Bounds from concavity in the Hubbard model on a chain with four-rings and four sites per cell at n = 1

Spin-½ electrons move on an infinite one-dimensional lattice with sites A, B, C and D in each cell. Each cell's bonds, with the far end's cell offset in brackets, are of four types:
  α: A–C
  β: A–D, B–C
  γ: B–D
  δ: B–B(1), D–D(1)
Coordination numbers are 2 for A and C, and 4 for B and D.

  H = −Σ_bonds t T_ij + Σ_sites (U/2) q_i²,

with T_ij = Σ_σ (c†_iσ c_jσ + h.c.) and q_i = n_i − 1. Here t = 1 and U = 5. There is n = 1 electron per site, and e is the ground-state energy per site. What do energy bounds at other values of U prove about w = ⟨∂H/∂U⟩ per site, in any ground state at U = 5?

Bounds on e and w are rounded outwards (lower ones down, upper ones up), and a tiny safety margin can shift even round values. Gaps come from the printed numbers.

Here w = 0.25⟨q_i² on A and C⟩ + 0.25⟨q_i² on B and D⟩, averaged over equivalent terms. The ground state at U = 5 is a trial state at any other U, so e(U) ≤ e(5) + (U − 5)w. A lower bound at a larger U therefore limits w from below, and one at a smaller U from above.

Lower bounds come from Anderson's argument. In a symmetry-averaged state equivalent terms have equal means, so one cell of H has the same mean as any cluster operator h with the same total coefficient for each type of term. That mean is at least the lowest level of h over all particle numbers, or the sum of these if several clusters share h. The equivalent sites are A ~ C and B ~ D. The coefficients are optimized on the sites A0 B0 C0 D0 (I) and B0 D0 B1 D1 (II), and then on B0 D0 A1 B1 C1 D1 B2 D2, there with T_ij and S_i·S_j allowed on further pairs (S_i the spin at i), in 3 s a point. Sites are named by position, so B1 is site B of cell 1. Upper bounds are from matrix-product states of bond dimension up to 56. The gap between the two is given relative to the energy that the upper bound gains over uncorrelated sites, filled at random so as to minimize just the on-site terms. These have energy 0.

At U = 5, with sites numbered from 1 as listed, the coefficients on four sites round to
  h on I = −T_13 − 2(T_14 + T_23)/2 − 0.46 T_24 + 5(q_1² + q_3²)/2 − 0.26(q_2² + q_4²)/2.
  h on II = −0.54(T_12 + T_34)/2 − 2(T_13 + T_24)/2 + 5.26(q_1² + q_2² + q_3² + q_4²)/4.
With 0, 1, 2, … electrons the lowest levels are about 4.74, 0.95, −1.74, −2.22, −2.407, −2.22, −1.74, 0.95, 4.74 on I; 5.26, 2.67, 0.39, −1.02, −2.167, −1.02, 0.39, 2.67, 5.26 on II. The proved minima give e ≥ [−2.4074 − 2.1670]/4 ≥ −1.144.

At U = 10, the coefficients on four sites round to
  h on I = −T_13 − 2(T_14 + T_23)/2 − 0.23 T_24 + 10(q_1² + q_3²)/2 − 0.02(q_2² + q_4²)/2.
  h on II = −0.77(T_12 + T_34)/2 − 2(T_13 + T_24)/2 + 10.02(q_1² + q_2² + q_3² + q_4²)/4.
The levels are about 9.98, 3.81, −0.81, −1.24, −1.522, −1.24, −0.81, 3.81, 9.98 on I; 10.02, 6.13, 2.69, 0.47, −1.433, 0.47, 2.69, 6.13, 10.02 on II. The proved minima give e ≥ [−1.5217 − 1.4328]/4 ≥ −0.739.

The table's other lower bounds, including all those on 8 sites, come from separate certificates that are not shown. Unless stated otherwise, what follows uses the better lower bound in each row.
U | lower bound, 4 sites | lower bound, 8 sites | upper bound | gap
0 | −2.001 | −1.552 | – | –
1.25 | −1.722 | −1.265 | – | –
2.5 | −1.492 | −1.029 | −0.885 | 16%
3.75 | −1.302 | −0.842 | – | –
5 | −1.144 | −0.698 | −0.599 | 17%
7.5 | −0.905 | −0.505 | – | –
10 | −0.739 | −0.389 | −0.346 | 12%
15 | −0.532 | −0.264 | – | –
20 | −0.412 | −0.198 | – | –

The chords from U = 5 are:
  to 0: w ≤ (−0.599 + 1.552)/5 ≤ 0.191
  to 1.25: w ≤ (−0.599 + 1.265)/3.75 ≤ 0.178
  to 2.5: w ≤ (−0.599 + 1.029)/2.5 ≤ 0.172
  to 3.75: w ≤ (−0.599 + 0.842)/1.25 ≤ 0.195
  to 7.5: w ≥ (−0.505 + 0.599)/2.5 ≥ 0.037
  to 10: w ≥ (−0.389 + 0.599)/5 ≥ 0.042
  to 15: w ≥ (−0.264 + 0.599)/10 ≥ 0.033
  to 20: w ≥ (−0.198 + 0.599)/15 ≥ 0.026
So 0.042 ≤ w ≤ 0.172, from U = 10 and 2.5. The trial state has 0.082 (uncertified). With four sites the range is 0.012 to 0.281. The short chord to 7.5 is not the best, and over so small a step the gap 0.099 amounts to 0.040 in w.

At U = 2.5 the best chords go to 7.5 and 0: w ≥ (−0.505 + 0.885)/5 ≥ 0.076 and w ≤ (−0.885 + 1.552)/2.5 ≤ 0.267, against 0.151 in the trial state.
At U = 10 the best chords go to 15 and 7.5: w ≥ (−0.264 + 0.346)/5 ≥ 0.016 and w ≤ (−0.346 + 0.505)/2.5 ≤ 0.064, against 0.030 in the trial state.
Thus w falls by at least 0.012 from U = 2.5 to 10. Concavity also fills in the table: e(6.25) is at least the average of −0.698 and −0.505, so at least −0.602, and at most −0.599 + 1.25 × (0.172) ≤ −0.384.